The minimal polynomial of the Majorana–Hubbard model on a tree of six sites

The γᵢ are Hermitian, with γᵢγⱼ + γⱼγᵢ = 2δᵢⱼ, and act on 8 states, of both fermion parities. A string is a Hermitian product such as iγ₁γ₂, and squares to 1. Without writing a matrix, find the lowest eigenvalue E₀ of
  (a) H = 3iγ₁γ₂ − iγ₂γ₃ + 3iγ₃γ₄ + iγ₄γ₅ + iγ₄γ₆ + 3γ₁γ₂γ₃γ₄ − 2γ₂γ₃γ₄γ₅ − 2γ₂γ₃γ₄γ₆
  (b) H = iγ₁γ₂ + iγ₂γ₃ + iγ₃γ₄ + iγ₄γ₅ + iγ₄γ₆ − γ₂γ₃γ₄γ₅

Bounds are rounded outwards (lower ones down, upper ones up). Percentages come from the rounded numbers as printed, and are rounded up.

(a) In H², only commuting pairs leave cross terms:
  2(3iγ₁γ₂)(3iγ₃γ₄) = −18γ₁γ₂γ₃γ₄
  2(3iγ₁γ₂)(iγ₄γ₅) = −6γ₁γ₂γ₄γ₅
  2(3iγ₁γ₂)(iγ₄γ₆) = −6γ₁γ₂γ₄γ₆
  2(3iγ₁γ₂)(3γ₁γ₂γ₃γ₄) = −18iγ₃γ₄
  2(−iγ₂γ₃)(iγ₄γ₅) = 2γ₂γ₃γ₄γ₅
  2(−iγ₂γ₃)(iγ₄γ₆) = 2γ₂γ₃γ₄γ₆
  2(−iγ₂γ₃)(3γ₁γ₂γ₃γ₄) = 6iγ₁γ₄
  2(−iγ₂γ₃)(−2γ₂γ₃γ₄γ₅) = −4iγ₄γ₅
  2(−iγ₂γ₃)(−2γ₂γ₃γ₄γ₆) = −4iγ₄γ₆
  2(3iγ₃γ₄)(3γ₁γ₂γ₃γ₄) = −18iγ₁γ₂
  2(3iγ₃γ₄)(−2γ₂γ₃γ₄γ₅) = 12iγ₂γ₅
  2(3iγ₃γ₄)(−2γ₂γ₃γ₄γ₆) = 12iγ₂γ₆
  2(iγ₄γ₅)(−2γ₂γ₃γ₄γ₅) = 4iγ₂γ₃
  2(iγ₄γ₆)(−2γ₂γ₃γ₄γ₆) = 4iγ₂γ₃
Multiplying on,
  H² = 38 − 18γ₁γ₂γ₃γ₄ − 6γ₁γ₂γ₄γ₅ − 6γ₁γ₂γ₄γ₆ − 18iγ₃γ₄ + 2γ₂γ₃γ₄γ₅ + 2γ₂γ₃γ₄γ₆ + 6iγ₁γ₄ − 4iγ₄γ₅ − 4iγ₄γ₆ − 18iγ₁γ₂ + 12iγ₂γ₅ + 12iγ₂γ₆ + 8iγ₂γ₃
  H³ = −186 + 234iγ₁γ₂ − 76iγ₂γ₃ + 270iγ₃γ₄ + 74iγ₄γ₅ + 74iγ₄γ₆ + 228γ₁γ₂γ₃γ₄ − 124γ₂γ₃γ₄γ₅ − 124γ₂γ₃γ₄γ₆ − 42iγ₁γ₄ − 42iγ₂γ₅ − 42iγ₂γ₆ + 30γ₁γ₂γ₄γ₅ + 30γ₁γ₂γ₄γ₆
  H⁴ = 2916 − 2112γ₁γ₂γ₃γ₄ − 456γ₁γ₂γ₄γ₅ − 456γ₁γ₂γ₄γ₆ − 2112iγ₃γ₄ + 648γ₂γ₃γ₄γ₅ + 648γ₂γ₃γ₄γ₆ + 456iγ₁γ₄ − 552iγ₄γ₅ − 552iγ₄γ₆ − 2112iγ₁γ₂ + 912iγ₂γ₅ + 912iγ₂γ₆ + 856iγ₂γ₃

Try H⁴ = a + bH + cH² + dH³. Four of the coefficients require
  γ₁γ₂γ₄γ₅: −6c + 30d = −456
  iγ₁γ₄: 6c − 42d = 456
  constant: a + 38c − 186d = 2916
  iγ₁γ₂: 3b − 18c + 234d = −2112
The only solution is a = 28, b = −248, c = 76, d = 0, and it fits every string. No lower degree works, so the eigenvalues are exactly the roots of x⁴ − 76x² + 248x − 28. At x = −10.05 − u, it is u⁴ + 40.2u³ + 530.015u² + 2284.7005u + 4.91…, which has no zero for u ≥ 0, and at x = −10.04 it has the other sign, about −17.88. So the lowest root lies between −10.05 and −10.04.

For comparison, start from the uniform mixture with iγ₁γ₂ = iγ₃γ₄ = −1. With c = cos θ and s = sin θ, U = exp(iθG/2) has U†PU = cP + i·sPG if P anticommutes with G. Apply U in turn for
  G = iγ₁γ₆, c₁ = 24/25, s₁ = 7/25
  G = iγ₁γ₅, c₂ = 24/25, s₂ = 7/25
  G = iγ₂γ₄, c₃ = 24/25, s₃ = −7/25
  G = γ₁γ₂γ₃γ₅, c₄ = 40/41, s₄ = −9/41
Only products of the fixed strings have nonzero means in the starting state, so ⟨iγ₁γ₂⟩ = −c₁c₂c₃ = −13824/15625, ⟨iγ₂γ₃⟩ = −s₃ = 7/25, ⟨iγ₃γ₄⟩ = −c₃c₄ = −192/205, ⟨iγ₄γ₅⟩ = c₁s₂s₃c₄ + c₁c₂s₄ = −35328/128125, ⟨iγ₄γ₆⟩ = s₁s₃ = −49/625, ⟨γ₁γ₂γ₃γ₄⟩ = −c₁c₂c₄ + c₁s₂s₃s₄ = −565416/640625, ⟨γ₂γ₃γ₄γ₅⟩ = c₁s₂c₄ + c₁c₂s₃s₄ = 204288/640625, ⟨γ₂γ₃γ₄γ₆⟩ = s₁ = 7/25. This gives ⟨H⟩ = 3·(−13824/15625) − 7/25 + 3·(−192/205) − 35328/128125 − 49/625 + 3·(−565416/640625) − 2·(204288/640625) − 2·(7/25) ≤ −9.9436. So −10.05 ≤ E₀ ≤ −10.04, and that state misses at most 1.1% of E₀.

(b) The cross terms are
  2(iγ₁γ₂)(iγ₃γ₄) = −2γ₁γ₂γ₃γ₄
  2(iγ₁γ₂)(iγ₄γ₅) = −2γ₁γ₂γ₄γ₅
  2(iγ₁γ₂)(iγ₄γ₆) = −2γ₁γ₂γ₄γ₆
  2(iγ₂γ₃)(iγ₄γ₅) = −2γ₂γ₃γ₄γ₅
  2(iγ₂γ₃)(iγ₄γ₆) = −2γ₂γ₃γ₄γ₆
  2(iγ₂γ₃)(−γ₂γ₃γ₄γ₅) = 2iγ₄γ₅
  2(iγ₃γ₄)(−γ₂γ₃γ₄γ₅) = 2iγ₂γ₅
  2(iγ₄γ₅)(−γ₂γ₃γ₄γ₅) = 2iγ₂γ₃
Multiplying on,
  H² = 6 − 2γ₁γ₂γ₃γ₄ − 2γ₁γ₂γ₄γ₅ − 2γ₁γ₂γ₄γ₆ − 2γ₂γ₃γ₄γ₅ − 2γ₂γ₃γ₄γ₆ + 2iγ₄γ₅ + 2iγ₂γ₅ + 2iγ₂γ₃
  H³ = 6 + 12iγ₁γ₂ + 12iγ₂γ₃ + 10iγ₃γ₄ + 12iγ₄γ₅ + 10iγ₄γ₆ − 12γ₂γ₃γ₄γ₅ + 2iγ₁γ₄ + 2γ₁γ₃γ₅γ₆ + 2iγ₂γ₅ + 2iγ₂γ₆ − 2γ₁γ₂γ₄γ₅ + 2γ₂γ₄γ₅γ₆ − 2γ₂γ₃γ₄γ₆
  H⁴ = 68 − 24γ₁γ₂γ₃γ₄ − 24γ₁γ₂γ₄γ₅ − 24γ₁γ₂γ₄γ₆ − 32γ₂γ₃γ₄γ₅ − 24γ₂γ₃γ₄γ₆ + 32iγ₄γ₅ + 24iγ₂γ₅ + 32iγ₂γ₃ + 8iγ₃γ₄ + 8iγ₁γ₂ + 8iγ₄γ₆

Try H⁴ = a + bH + cH² + dH³. Four of the coefficients require
  γ₁γ₂γ₃γ₄: −2c = −24
  iγ₁γ₄: 2d = 0
  iγ₁γ₂: b + 12d = 8
  constant: a + 6c + 6d = 68
The only solution is a = −4, b = 8, c = 12, d = 0, which fits every string and gives x⁴ − 12x² − 8x + 4. At x = −2.98 − u, it is u⁴ + 11.92u³ + 41.2824u² + 42.33…u + 0.136…, and at x = −2.97 it is about −0.28. So the lowest root lies between −2.98 and −2.97.

For comparison, start from the uniform mixture with iγ₁γ₂ = iγ₄γ₆ = −1. Apply U in turn for
  G = iγ₃γ₆, c₁ = 21/29, s₁ = 20/29
  G = iγ₅γ₆, c₂ = 21/29, s₂ = −20/29
  G = γ₁γ₃γ₄γ₅, c₃ = 24/25, s₃ = 7/25
  G = iγ₁γ₃, c₄ = 24/25, s₄ = −7/25
Then ⟨iγ₁γ₂⟩ = −c₃c₄ − c₁s₂s₃s₄ = −504996/525625, ⟨iγ₂γ₃⟩ = −c₁s₂s₃c₄ + c₃s₄ = −70728/525625, ⟨iγ₃γ₄⟩ = −s₁c₄ = −96/145, ⟨iγ₄γ₅⟩ = c₁s₂ = −420/841, ⟨iγ₄γ₆⟩ = −c₁c₂c₃ = −10584/21025, ⟨γ₂γ₃γ₄γ₅⟩ = s₃c₄ − c₁s₂c₃s₄ = 70728/525625. This gives ⟨H⟩ = −504996/525625 − 70728/525625 − 96/145 − 420/841 − 10584/21025 − 70728/525625 ≤ −2.8947. So −2.98 ≤ E₀ ≤ −2.97, and that state misses at most 2.9% of E₀.